Magnetization curves of an Ising model on the strained honeycomb lattice, with J₁, J₂, J₃ and J₄′

The infinite strained honeycomb lattice has sites (0,0), (0,2), repeated with periods (1,3) and (−1,3), with metric R² = 4x² + y². Each site has a spin σ = ±1, and H = Σ J σᵢσⱼ, counting each pair once, with couplings labelled by symmetry class.

class | R² | example | pairs per site
1 | 4 | (0,0) to (0,2) | 1/2
2 | 5 | (1,−1) to (0,0) | 1
3 | 13 | (0,0) to (1,3) | 2
4′ | 16 | (0,−4) to (0,0) | 1/2

Bound the least energy per site E₀ at each magnetization M from 0 to 1, for (J₁, J₂, J₃, J₄′) = (3, 1, 1, −1), (−5, 2, 1, 1), (10, 2, 1, 1) and (4, 2, 4, 3).

With spatial averages M = ⟨σ⟩ and C = ⟨σᵢσⱼ⟩, the energy per site is E = (1/2)J₁C₁ + J₂C₂ + 2J₃C₃ + (1/2)J₄′C₄′. An inequality that holds in every state of a small cluster can be averaged over all the cluster's symmetry images. That makes it a linear constraint on these moments in any configuration, periodic or not. Below, a, b, c, … are the values on a cluster's sites, in order, and brackets give the classes of their pairs. Coexisting domains of two structures attain the chord between their points (M, E). Kanamori's method proves a chord to be E₀ by writing E minus the chord as a sum of nonnegative terms.

For (3, 1, 1, −1), E = (3/2)C₁ + C₂ + 2C₃ − (1/2)C₄′. A search of periodic cells suggests these structures, with moments (M, C₁, C₂, C₃, C₄′):
I: σ = +1 only where y ≡ 0, 5 mod 9 (6-site cell); (−1/3, −1/3, −1/3, −1/3, 1); E = −2
II: σ = −1 only where y ≡ 0, 5 mod 9 (6-site cell); (1/3, −1/3, −1/3, −1/3, 1); E = −2
III: σ = +1 everywhere; (1, 1, 1, 1, 1); E = 4

On the triangle a (1,−1), b (0,0), c (1,3) [ab in class 2; bc in 3; ac in 4′], ⟨(b+c−a)²⟩ = 3 − 2C₂ + 2C₃ − 2C₄′ ≥ 1, as the sum is odd, so L₁ = 1 − C₂ + C₃ − C₄′ ≥ 0.
On the triangle a (1,−1), b (0,0), c (0,2) [bc in 1; ab in 2; ac in 3], (a+b+c)² ≥ 1 gives L₂ = 1 + C₁ + C₂ + C₃ ≥ 0.
Chord I–II is exact, as E + 2 = (1/2)L₁ + (3/2)L₂ ≥ 0.
On (0,0), (1,3) [in class 3], L₃ = ⟨(1−a)(1−b)⟩ = 1 − 2M + C₃ ≥ 0.
On (1,−1), (0,0) [in class 2], L₄ = ⟨(1−a)(1−b)⟩ = 1 − 2M + C₂ ≥ 0.
On (0,0), (0,2) [in class 1], L₅ = ⟨(1−a)(1−b)⟩ = 1 − 2M + C₁ ≥ 0.
Chord II–III is exact, as E − (9M − 5) = 2L₃ + L₄ + (3/2)L₅ + (1/2)(1 − C₄′) ≥ 0.

So in a field, with energy E − hM, M = 1/3 for 0 < h < 9 and M = 1 for h > 9. A linear program at fixed M also bounds E₀, starting from the range that the one-site moment leaves each term alone (Fréchet's inequalities). At the M of II these already give E₀ ≥ −2, which it attains. The L add nothing there.

For (−5, 2, 1, 1), E = −(5/2)C₁ + 2C₂ + 2C₃ + (1/2)C₄′. The candidates are:
IV: σ = −1 only where x ≡ 0 mod 2 (4-site cell); (0, 1, −1, −1, 1); E = −6
V: σ = −1 only where y ≡ 0, 2 mod 9 (6-site cell); (1/3, 1, −1/3, −1/3, −1/3); E = −4
III: M = 1, E = 2

On the sites of L₁, (a+b+c)² ≥ 1 gives L₆ = 1 + C₂ + C₃ + C₄′ ≥ 0.
Chord IV–V is exact, as E − (6M − 6) = (3/2)L₃ + (3/2)L₄ + (1/2)L₆ + (5/2)(1 − C₁) ≥ 0.
On (0,−4), (0,0) [in class 4′], L₇ = ⟨(1−a)(1−b)⟩ = 1 − 2M + C₄′ ≥ 0.
Chord V–III is exact, as E − (9M − 7) = 2L₃ + 2L₄ + (1/2)L₇ + (5/2)(1 − C₁) ≥ 0.
So M = 0 for 0 < h < 6, M = 1/3 for 6 < h < 9 and M = 1 for h > 9. At M = 0 the linear program's bound, with Fréchet's inequalities always kept, drops from −6 to −7 without L₆. No other single L matters there.

For (10, 2, 1, 1), E = 5C₁ + 2C₂ + 2C₃ + (1/2)C₄′. The candidates are:
VI: σ = −1 only where y ≡ 2 mod 3 (2-site cell); (0, −1, −1, 1, −1); E = −11/2
II: M = 1/3, E = −5/2
VII: σ = −1 only where y ≡ 2 mod 6 (4-site cell); (1/2, 0, 0, 0, 0); E = 0
III: M = 1, E = 19/2

On a (1,−1), b (0,0), c (0,2), d (1,3) [bc in 1; ab, cd in 2; ac, bd in 3; ad in 4′], ⟨(a+b+c+d−1)²⟩ = 5 − 8M + 2C₁ + 4C₂ + 4C₃ + 2C₄′ ≥ 1, so L₈ = 2 − 4M + C₁ + 2C₂ + 2C₃ + C₄′ ≥ 0.
Chord VI–II is exact, as E − (9M − 11/2) = L₂ + (7/2)L₅ + (1/2)L₈ ≥ 0.
Chord II–VII is exact, as E − (15M − 15/2) = L₃ + L₄ + (9/2)L₅ + (1/2)L₈ ≥ 0.
Chord VII–III is exact, as E − (19M − 19/2) = 2L₃ + 2L₄ + 5L₅ + (1/2)L₇ ≥ 0.
So M = 0 for 0 < h < 9, M = 1/3 for 9 < h < 15, M = 1/2 for 15 < h < 19 and M = 1 for h > 19. At M = 0 the linear program's bound drops from −11/2 to −13/2 without L₂. No other single L matters there.

For (4, 2, 4, 3), E = 2C₁ + 2C₂ + 8C₃ + (3/2)C₄′. The candidates are:
VIII: σ = −1 only where y ≡ 0, 5 mod 6 (4-site cell); (0, −1, 1, −1, −1); E = −19/2
VII: M = 1/2, E = 0
III: M = 1, E = 27/2

Chord VIII–VII is exact, as E − (19M − 19/2) = 6L₃ + L₅ + (1/2)L₇ + L₈ ≥ 0.
Chord VII–III is exact, as E − (27M − 27/2) = 8L₃ + 2L₄ + 2L₅ + (3/2)L₇ ≥ 0.
So M = 0 for 0 < h < 19, M = 1/2 for 19 < h < 27 and M = 1 for h > 27.

The searches whose results were kept took under 0.01 s, with candidate clusters and inequalities already listed.